Local energies of the three-spin Ising chain in a transverse field

Each site n ∈ ℤ has a spin ½, with Pauli matrices Xₙ, Yₙ, Zₙ, and

H = Σₙ [−ZₙZₙ₊₁Zₙ₊₂ − Xₙ].

Bound the ground-state energy per site, e, by Barta's inequality with Jastrow functions.

Bounds are rounded outwards (lower ones down, upper ones and ⟨H⟩ up). Gaps come from the printed bounds.

No off-diagonal element in the z basis is positive. The ground state is then nonnegative, so for any ψ > 0, e is an average of the local energy Hψ/ψ per site over configurations, and at least its minimum.

For ψ = 1 the local energy is −2 on the repeated pattern ↑, 0 on ↓, −1 on ↑↓, −0.5 on ↑↑↑↓ and −1.5 on ↑↓↓↓, and a search of all patterns finds nothing lower than −2.

For ψ = Πₙ u^((1/2) ZₙZₙ₊₃), lowering Zₙ multiplies ψ by u^(−Zₙ₋₃ − Zₙ₊₃) (with the values before the move).

pattern | local energy | at u = 5/4
↑ | −1 − u⁻² | −1.6400
↓ | 1 − u⁻² | 0.3600
↑↓ | −u² | −1.5625
↑↑↑↓ | −0.25(u⁻² + u²) | −0.5506
↑↓↓↓ | −1 − 0.25(u⁻² + u²) | −1.5506

Each piece of the local energy depends on at most seven consecutive spins, so a configuration is a path through overlapping words, and the lowest is a cycle. The table shows a few, including the lowest from a search of them all, the pattern ↑, so e ≥ −1.64.

A matrix-product state of bond dimension 32 gives e ≤ −1.198. Each row below optimizes one factor for every product of z components of its type. The factors printed above were simplified, so a row of the same type can do better. A gap is the distance to −1.198 as a fraction of |e| ≈ 1.198.

products | factors | e ≥ | gap | some lowest patterns | ⟨H⟩ in ψ | time
one site | 1 | −2 | 67% | ↑, ↑↓↓ | −0.99999 | 0.01 s
pairs, distance ≤ 1 | 2 | −2 | 67% | ↑, ↑↓↓ | −0.99999 | 0.01 s
pairs, distance ≤ 2 | 3 | −2 | 67% | ↑, ↑↓↓ | −0.99999 | 0.01 s
pairs, distance ≤ 3 | 4 | −1.619 | 35% | ↑, ↑↓, ↑↓↓ | −0.944 | 0.01 s
pairs, distance ≤ 4 | 5 | −1.619 | 35% | ↑, ↑↓, ↑↓↓ | −0.944 | 0.01 s
pairs, distance ≤ 5 | 6 | −1.619 | 35% | ↑, ↑↓, ↑↓↓ | −0.944 | 0.01 s
pairs, distance ≤ 6 | 7 | −1.578 | 32% | ↑, ↑↓↓, ↑↓↑↓↑↓↓ | not computed | 0.06 s
degree ≤ 4, distance ≤ 4 | 15 | −1.270 | 6.0% | ↑, ↓, ↑↓ | −1.1887 | 0.09 s
degree ≤ 4, distance ≤ 5 | 26 | −1.256 | 4.8% | ↑, ↑↓, ↑↓↓ | −1.1895 | 0.1 s

So local energies and that state give −1.256 ≤ e ≤ −1.198. The lower bound comes from the optimized factors of the row “degree ≤ 4, distance ≤ 5”, by a separate certificate that is not printed. For comparison, locally translation-invariant density matrices on six spins give e ≥ −1.248 (0.09 s). Altogether, with those density matrices, −1.248 ≤ e ≤ −1.198.